Relaxation rate of a birth–death process with stimulated and spontaneous emission

A count n = 0, 1, 2, … rises by one at rate b(n) = 3n²/(n² + 36) + (n + 1) (cooperative self-activation + stimulated and spontaneous emission) and falls by one at rate d(n) = 0.1n(n + 2) + 2 min(n, 2) (recombination with an excess partner + service). Bound the generator's gap Δ, with no cut-off on n.

Bounds are rounded outwards (lower ones down, upper ones up), and the constant B in Hardy's inequality is rounded up. Percentages come from the printed bounds.

For any observable f, the differences f(n+1) − f(n) decay under a tridiagonal matrix whose row n is −d(n), a(n) = b(n) + d(n+1), −b(n+1). Constants drop out, so its lowest level is Δ. A positive trial vector with successive ratios v(n) gives Chen's Barta-type bound Δ ≥ inf κ(n), κ = a(n) − d(n)/v(n−1) − b(n+1)v(n).
With v = 1, κ = (2n⁵ − 3n⁴ + 132n³ − 367n² − 10404)/[10(n² + 36)(n² + 2n + 37)] for n ≥ 2, and runs 1.22, 1.28, −0.6, −11/26, −0.206, 9/305, …. Its least value is at n = 2, and gives no bound.

From π(n+1)/π(n) = b(n)/d(n+1), the equilibrium π runs 0.4753, 0.2066, 0.0896, 0.0538, 0.0386, 0.0305, 0.0251, 0.0207, 0.0168, 0.0132, 0.0099, 0.0072, 0.0049, 0.0032, 0.0020, …, with median 1. Hardy's inequality gives Δ ≥ 1/(4B), where B is the largest product of a tail's probability and the resistance Σ1/(πb) between it and the median. From the unrounded π, the largest on each side are 1/b(0) = 1 for n = 0 and 0.1056 × 18.66 for n ≥ 6. So Δ ≥ 1/(4 × 1.98) ≥ 0.126.

To force κ ≥ x, take p(n) = b(n+1)v(n) from the pivots p(n) = a(n) − x − b(n)d(n)/p(n−1). Long values of b, d and a are shown to five digits, but used unrounded:
n | b | d | a | p at x = 0.363, rounded down | at 0.365, up
0 | 1 | 0 | 3.3 | 2.937 | 2.935
1 | 77/37 | 2.3 | 1273/185 | 4.888 | 4.886
2 | 3.3 | 4.8 | 8.8 | 5.196 | 5.194
3 | 4.6 | 5.5 | 11 | 5.767 | 5.764
4 | 77/13 | 6.4 | 349/26 | 6.486 | 6.482
5 | 441/61 | 7.5 | 4889/305 | 7.306 | 7.3
6 | 8.5 | 8.8 | 18.8 | 8.198 | 8.189
7 | 827/85 | 10.3 | 1847/85 | 9.142 | 9.127
8 | 10.92 | 12 | 24.82 | 10.12 | 10.1
9 | 157/13 | 13.9 | 365/13 | 11.12 | 11.1
10 | 449/34 | 16 | 2678/85 | 12.14 | 12.11
11 | 2247/157 | 18.3 | 35.112 | 13.17 | 13.12
12 | 15.4 | 20.8 | 38.9 | 14.21 | 14.13
13 | 3377/205 | 23.5 | 8789/205 | 15.26 | 15.12
14 | 1017/58 | 26.4 | 1364/29 | 16.33 | 16.06
15 | 539/29 | 29.5 | 7451/145 | 17.44 | 16.89
16 | 1433/73 | 32.8 | 55.930 | 18.64 | 17.45
17 | 6717/325 | 36.3 | 60.668 | 20.05 | 17.31
18 | 21.7 | 40 | 65.6 | 21.94 | 15.1
19 | 9023/397 | 43.9 | 70.728 | 24.88 | 4.287
20 | 2589/109 | 48 | 76.052 | – | −190.2
As p(19) ≥ b(20), continue with v = 1. Then κ(20 + j) − 0.363 ≥ (200j⁵ + 19337j⁴ + 759434j³ + 15094041j² + 151198704j + 606385764)/[1000(j² + 40j + 436)(j² + 42j + 477)] ≥ 0, so Δ ≥ 0.363. The pivot −190.2 shows that a finite block has a level at or below 0.365, so Δ ≤ 0.365.

The same two tests, with x optimized:
pivots kept | tail v | Δ ≥ | Δ ≤ | width over the best upper bound | seconds
4 | 1 | none | 1.29 | – | 0.2
7 | 1 | 0.161 | 0.661 | 137% | 0.2
11 | 1 | 0.323 | 0.422 | 27% | 0.1
14 | 1 | 0.3580 | 0.377 | 5.2% | 0.2
18 | 1 | 0.36372 | 0.36498 | 0.35% | 0.1
21 | 1 | 0.363972 | 0.364084 | 0.031% | 0.2
25 | 1 | 0.363991 | 0.363994 | <0.001% | 0.2

So 0.363991 ≤ Δ ≤ 0.363994, a width of under 0.001% of the upper bound. Hardy reaches 35% of that bound. The test function n has ⟨b⟩/Var n ≈ 3.10/7.61, about 1.12 times that bound (uncertified).